Order of two Bloch levels at H in a body-centred cubic lattice with space group I432

A particle in the infinite continuum has H = −∇² + V, with

V = −1.5 C₁ − 0.5 C₂ − 0.8 C₃
C₁ = cos 2x cos y cos z + cyclic
C₂ = cos(2x + 2y) + cos(2x − 2y) + cyclic
C₃ = sin 3x sin 2y sin z − sin 3x sin y sin 2z + cyclic

Lengths are in units of a/2π and energies of (2πħ/a)²/2m, for a cube of side a. Reciprocal vectors G = (h, j, l) have integer entries with h + j + l even, and |G|² = h² + j² + l².

At Bloch vector k = (1, 0, 0), sector A is odd under (x, y, z) → (−x, −y, z) and (z, −y, x). Sector B is even under (−x, z, y) and (z, y, −x). Bound their lowest levels, E_A and E_B, and Δ = E_B − E_A. “+ cyclic” adds the two images, under x → y → z → x, of all the terms before it in its sum.

Bounds are rounded outwards (lower ones down, upper ones up), and each term in a sum's upper bound is rounded up. Percentages and bounds on Δ come from the printed numbers.

Term by term V ≥ −(1.5×3 + 0.5×6 + 0.8×6) = −12.3, and subdividing the cell proves V ≥ v = −7.51.

Sector A has symmetrized waves of kinetic energy 1, 3, 5, …, of which 13 are needed.

function | kinetic energy t | mean square
f₁ = sin y | 1 | 1/2
f₂ = cos x sin y cos z | 3 | 1/8
f₃ = cos 2x sin y + sin y cos 2z | 5 | 1/2
f₄ = sin 2x cos 2y sin z − sin x cos 2y sin 2z | 9 | 1/4
f₅ = cos 2x sin 2y cos z + cos x sin 2y cos 2z | 9 | 1/4
f₆ = cos 2x sin y cos 2z | 9 | 1/8
f₇ = sin 3x cos y sin z − sin x cos y sin 3z | 11 | 1/4
f₈ = cos x sin 3y cos z | 11 | 1/8
f₉ = sin 3x sin 2z − sin 2x sin 3z | 13 | 1/2
f₁₀ = cos 2x sin 3y + sin 3y cos 2z | 13 | 1/2
f₁₁ = sin 3x cos 2y sin 2z − sin 2x cos 2y sin 3z | 17 | 1/4
f₁₂ = sin 3x cos 3y sin z − sin x cos 3y sin 3z | 19 | 1/4
f₁₃ = sin 2x cos 4y sin z − sin x cos 4y sin 2z | 21 | 1/4

C₁f₁ = −(1/2) f₂ + (1/2) f₅ + (1/2) f₈
C₂f₁ = −f₃ + 2 f₆ + f₁₀
C₃f₁ = −(1/2) f₄ + (1/2) f₇ − (1/2) f₉ + (1/2) f₁₁ − (1/2) f₁₂ + (1/2) f₁₃
Vf₁ = 0.75 f₂ + 0.5 f₃ + 0.4 f₄ − 0.75 f₅ − f₆ − 0.4 f₇ − 0.75 f₈ + 0.4 f₉ − 0.5 f₁₀ − 0.4 f₁₁ + 0.4 f₁₂ − 0.4 f₁₃

So f₁ has energy θ = 1, and squared couplings (after normalization) w₂ = 0.75²/4 = 0.140625, w₃ = 0.5² = 0.25, w₄ = 0.4²/2 = 0.08, w₅ = 0.75²/2 = 0.28125, w₆ = 1²/4 = 0.25, w₇ = 0.4²/2 = 0.08, w₈ = 0.75²/4 = 0.140625, w₉ = 0.4² = 0.16, w₁₀ = 0.5² = 0.25, w₁₁ = 0.4²/2 = 0.08, w₁₂ = 0.4²/2 = 0.08 and w₁₃ = 0.4²/2 = 0.08. Orthogonal to f₁, H ≥ t + v ≥ 3 − 7.51 = −4.51. By the Schur complement, any E below −4.51 with Σ w/(t + v − E) ≤ θ − E is a lower bound. At E = −4.54 the sum is 0.140625/0.03 + 0.25/2.03 + 0.61125/6.03 + 0.220625/8.03 + 0.41/10.03 + 0.08/14.03 + 0.08/16.03 + 0.08/18.03 ≤ 4.688 + 0.124 + 0.102 + 0.028 + 0.041 + 0.006 + 0.005 + 0.005 = 4.999, and θ − E = 5.54, so E_A ≥ −4.54. Temple's inequality gives nothing from f₁, since −4.51, the bound on the sector's second level, doesn't exceed θ. V averages 0.25 in f₂, so f₁ + u f₂ has energy (1 + 0.375 u + 0.8125 u²)/(1 + 0.25 u²), and u = −0.32 gives E_A ≤ 0.94.

Sector B starts at t = 1, 3, 5, …, of which seven are needed.

function | t | mean square
g₁ = cos x + cos y + cos z | 1 | 3/2
g₂ = cos x cos y cos z | 3 | 1/8
g₃ = cos 2x cos y + cos 2x cos z + cyclic | 5 | 3/2
g₄ = cos 2x cos 2y cos z + cyclic | 9 | 3/8
g₅ = cos 3x cos y cos z + cyclic | 11 | 3/8
g₆ = cos 3x cos 2y + cos 3x cos 2z + cyclic | 13 | 3/2
g₇ = sin 4x sin 2y sin z − sin 4x sin y sin 2z + cyclic | 21 | 3/4

C₁g₁ = (3/2) g₂ + (1/2) g₃ + g₄ + (1/2) g₅
C₂g₁ = g₃ + 2 g₄ + g₆
C₃g₁ = (1/2) g₇
Vg₁ = −2.25 g₂ − 1.25 g₃ − 2.5 g₄ − 0.75 g₅ − 0.5 g₆ − 0.4 g₇

Here θ = 1, and w₂ = 2.25²/12 = 0.421875, w₃ = 1.25² = 1.5625, w₄ = 2.5²/4 = 1.5625, w₅ = 0.75²/4 = 0.140625, w₆ = 0.5² = 0.25 and w₇ = 0.4²/2 = 0.08. E must stay below 3 − 7.51 = −4.51. At E = −4.61 the sum is 0.421875/0.1 + 1.5625/2.1 + 1.5625/6.1 + 0.140625/8.1 + 0.25/10.1 + 0.08/18.1 ≤ 4.219 + 0.745 + 0.257 + 0.018 + 0.025 + 0.005 = 5.269, and θ − E = 5.61, so E_B ≥ −4.61. Temple fails, as −4.51 ≤ θ. V averages −1.25 in g₃, so g₁ + u g₃ has energy (1 − 2.5 u + 3.75 u²)/(1 + u²), and u = 0.39 gives E_B ≤ 0.52.

So far −5.55 ≤ Δ ≤ 5.06, which leaves the order open. Now let P project on a sector's n functions of least kinetic energy, listed above or not. Ritz's upper bound ignores the rest. Schur's lower bound keeps the couplings to them, but lowers V to −7.51 among them. Aronszajn's lowers W = V + 7.51 ≥ 0 to WP(PWP)⁻¹PW, and also bounds the second level, which Temple's inequality needs.

sector | n | Ritz (upper) | Schur | Aronszajn | Temple | (upper − best lower)/splitting | time
A | 1 | 1.00 | −4.54 | −4.52 | no bound | 506% | 4 ms
A | 5 | 0.89 | 0.21 | 0.26 | −3.17 | 58% | 5 ms
A | 12 | 0.79 | 0.67 | 0.67 | 0.41 | 11% | 6 ms
A | 30 | 0.7364 | 0.7351 | 0.7351 | 0.7242 | 0.12% | 11 ms
A | 74 | 0.735465 | 0.735431 | 0.735431 | 0.734848 | 0.0031% | 28 ms
A | 165 | 0.73543626 | 0.73543618 | 0.73543618 | 0.73543411 | 7.3×10⁻⁶% | 0.1 s
B | 1 | 1.00 | −4.61 | −4.54 | no bound | 508% | 4 ms
B | 3 | 0.18 | −1.13 | −0.91 | −4.15 | 99.9% | 4 ms
B | 7 | −0.289 | −0.390 | −0.379 | −0.706 | 8.3% | 4 ms
B | 16 | −0.3518 | −0.3564 | −0.3562 | −0.3909 | 0.40% | 5 ms
B | 37 | −0.355449 | −0.355463 | −0.355463 | −0.355689 | 0.0013% | 9 ms

Hence −1.09089926 ≤ Δ ≤ −1.09088518, and B is lower. Among all the levels at this k (uncertified), E_A is shared by bands 2 to 4 and E_B is band 1.

First-order perturbation theory gives Δ = 0, missing the splitting. Second order gives 1 − 0.140625/2 − 0.25/4 − 0.61125/8 − 0.220625/10 − 0.41/12 − 0.08/16 − 0.08/18 − 0.08/20 ≈ 0.721 for A, which is provably too low, by about 1.3% of |Δ|. For B it gives 1 − 0.421875/2 − 1.5625/4 − 1.5625/8 − 0.140625/10 − 0.25/12 − 0.08/20 ≈ 0.164, which is provably too high, by about 48% of |Δ|.

Against E_A ≈ 0.7354, at n = 12 the Ritz value, 0.7888, is 0.0534 too high and the Schur bound, 0.6702, is 0.0652 too low. The omitted part of the state has mean kinetic energy 15 and mean potential −0.3 (uncertified), where the bound assumes −7.51. Giving every omitted function the least of their kinetic energies, 13, makes the Schur bound 0.6326, which multiplies its error by 1.6. Using the floor −12.3 instead makes the Schur bound 0.0295, which multiplies its error by 11.